Counting the levels of a Coulomb-plus-logarithmic potential for charmonium

In the continuum in three dimensions, H = −0.625∇² + V(r), in GeV and GeV⁻¹, for two quarks of mass 1.6, with V(r) = −0.1/r + 0.6 ln r. For E = 1.8, 1.6 and 1.4, limit the number N(ℓ) of levels below E with angular momentum ℓ, and the total Σ(2ℓ + 1)N(ℓ).

Limits and their constants are rounded outwards to the digits shown (lower ones down, upper ones up), before being turned into whole counts. The tables' limits and the percentages come from the printed numbers.

In t = ln r, N(ℓ) counts the levels of −d²/dt² − q below −λ², where λ = ℓ + ½ and q = r²(E − V)/0.625. At E = 1.8, q = 0.16r(1 + 18r − 6r ln r), which peaks at r ≈ 12 and vanishes at 20.3. As q ≤ 73.2 ≤ 9.5², only ℓ ≤ 8 can count (Hardy). Each nodal interval needs its own share of ∫q₊^p dt, where q₊ = max(q, 0) (Bargmann for p = 1, otherwise Glaser–Martin–Grosse–Thirring):
∫q₊ dt ≈ 100.05, times 1/2, gives N ≤ 50.03/λ
∫q₊² dt ≈ 4969.1, times 3/16, gives N ≤ 931.8/λ³
∫q₊⁴ dt ≈ 1.8433×10⁷, times 945/8192, gives N ≤ 2127000/λ⁷
∫√q₊ dt ≈ 17.933, times 2/π, gives N ≤ 11.42, as V is monotonic (Calogero–Cohn)
Solvable wells in t, with y ∝ r^b, give both limits. Morse's c + A(2y − y²) has ⌈(√A − √(λ² − c))/|b| − ½⌉ levels. Pöschl and Teller's c + Ay/(1 + y)² has ⌈(√(A + b²/4) − 2√(λ² − c))/b − ½⌉ levels. A negative count means none. Interval arithmetic proves:
(a) Aimed at ℓ = 6, y = (r/12)^(5/4) allows q ≥ −20.66 + 93(2y − y²), so N ≥ ⌈7.214 − 4√(λ² + 20.66)/5⌉.
(b) Aimed at ℓ = 0, y = (r/12)^(3/2) allows q ≥ −0.47 + 73(2y − y²), so N ≥ ⌈5.196 − 2√(λ² + 0.47)/3⌉.
(c) Aimed at ℓ = 6, y = (r/11)⁴ allows q ≤ 25.91 + 228y/(1 + y)², so N ≤ ⌈3.308 − √(λ² − 25.91)/2⌉ for λ² > 25.91.
(d) Aimed at ℓ = 0, y = r/12 allows q ≤ 75(2y − y²), so N ≤ ⌈8.161 − λ⌉.
The table has the three integral limits that depend on λ, which are to be rounded down, and the lettered ones, which are to be rounded up. Then come the range that all the limits prove, Calogero and Cohn's included, and the true N from a validated node count.
ℓ | p=1 | p=2 | p=4 | (a) | (b) | (c) | (d) | proved | N
0 | 100.1 | 7460 | 273000000 | 3.55 | 4.63 | none | 7.67 | 5–8 | 5
1 | 33.4 | 277 | 125000 | 3.38 | 4.09 | none | 6.67 | 5–7 | 5
2 | 20.1 | 59.7 | 3490 | 3.06 | 3.46 | none | 5.67 | 4–6 | 4
3 | 14.3 | 21.8 | 331 | 2.62 | 2.81 | none | 4.67 | 3–5 | 3
4 | 11.2 | 10.3 | 56.93 | 2.09 | 2.16 | none | 3.67 | 3–4 | 3
5 | 9.10 | 5.61 | 13.98 | 1.50 | 1.50 | 2.27 | 2.67 | 2–3 | 2
6 | 7.70 | 3.40 | 4.34 | 0.86 | 0.83 | 1.29 | 1.67 | 1–2 | 1
7 | 6.68 | 2.21 | 1.60 | 0.19 | 0.17 | 0.56 | 0.67 | 1 | 1
8 | 5.89 | 1.52 | 0.67 | −0.50 | −0.49 | −0.09 | −0.33 | 0 | 0
The total, 138, is bracketed by 5 + 15 + 20 + 21 + 27 + 22 + 13 + 15 = 138 and 8 + 21 + 30 + 35 + 36 + 33 + 26 + 15 = 204. For ℓ ≤ 8, Bargmann alone allows 861, and all the integrals 375. Numerically, as λ rises from ½, N drops at λ ≈ 1.93, 3.47, 4.96, 6.42 and 7.85. These have Σλ ≈ 24.63 and Σλ³ ≈ 919.3, which are 49% and 99% of their Lieb–Thirring limits, 50.03 and 931.8.

At E = 1.6, q = 0.16r(1 + 16r − 6r ln r), which peaks at r ≈ 8.8 and vanishes at 14.6. As q ≤ 37.98 ≤ 6.5², only ℓ ≤ 5 can count. The integrals are about 52.027, 1340.0, 1338000 and 12.978, so N ≤ 26.02/λ, 251.3/λ³, 154400/λ⁷ and 8.27.
(a) Aimed at ℓ = 4, y = (r/8.8)^(5/4) allows q ≥ −13.03 + 51(2y − y²), so N ≥ ⌈5.213 − 4√(λ² + 13.03)/5⌉.
(b) Aimed at ℓ = 0, y = (r/8.8)^(3/2) allows q ≥ −0.16 + 38(2y − y²), so N ≥ ⌈3.609 − 2√(λ² + 0.16)/3⌉.
(c) Aimed at ℓ = 4, y = (r/8.1)⁴ allows q ≤ 15.07 + 104y/(1 + y)², so N ≤ ⌈2.099 − √(λ² − 15.07)/2⌉ for λ² > 15.07.
(d) Aimed at ℓ = 0, y = r/8.8 allows q ≤ 38(2y − y²), so N ≤ ⌈5.665 − λ⌉.
ℓ | p=1 | p=2 | p=4 | (a) | (b) | (c) | (d) | proved | N
0 | 52.1 | 2020 | 19800000 | 2.29 | 3.18 | none | 5.17 | 4–6 | 4
1 | 17.4 | 74.5 | 9040 | 2.08 | 2.57 | none | 4.17 | 3–5 | 3
2 | 10.5 | 16.1 | 253 | 1.70 | 1.92 | none | 3.17 | 2–4 | 3
3 | 7.44 | 5.87 | 23.998 | 1.19 | 1.26 | none | 2.17 | 2–3 | 2
4 | 5.79 | 2.76 | 4.14 | 0.59 | 0.59 | 0.97 | 1.17 | 1 | 1
5 | 4.74 | 1.52 | 1.02 | −0.06 | −0.07 | 0.16 | 0.17 | 0–1 | 0
The total, 51, is bracketed by 4 + 9 + 10 + 14 + 9 = 46 and 6 + 15 + 20 + 21 + 9 + 11 = 82.

At E = 1.4, q = 0.16r(1 + 14r − 6r ln r), which peaks at r ≈ 6.3 and vanishes at 10.5. As q ≤ 19.79 ≤ 4.5², only ℓ ≤ 3 can count. The integrals are about 27.185, 364.50, 98756 and 9.4246, so N ≤ 13.60/λ, 68.35/λ³, 11400/λ⁷ and 5.9999.
(a) Aimed at ℓ = 0, y = (r/6.3)^(3/2) allows q ≥ −0.05 + 19(2y − y²), so N ≥ ⌈2.405 − 2√(λ² + 0.05)/3⌉.
(b) Aimed at ℓ = 2, y = (r/5.5)³ allows q ≤ 3.3 + 76y/(1 + y)², so N ≤ ⌈2.449 − 2√(λ² − 3.3)/3⌉ for λ² > 3.3.
(c) Aimed at ℓ = 0, y = r/6.3 allows q ≤ 20(2y − y²), so N ≤ ⌈3.973 − λ⌉.
ℓ | p=1 | p=2 | p=4 | (a) | (b) | (c) | proved | N
0 | 27.2 | 547 | 1460000 | 2.03 | none | 3.48 | 3–4 | 3
1 | 9.07 | 20.3 | 668 | 1.39 | none | 2.48 | 2–3 | 2
2 | 5.44 | 4.38 | 18.7 | 0.73 | 1.31 | 1.48 | 1–2 | 1
3 | 3.89 | 1.60 | 1.78 | 0.06 | 0.46 | 0.48 | 1 | 1
The total, 21, is bracketed by 3 + 6 + 5 + 7 = 21 and 4 + 9 + 10 + 7 = 30.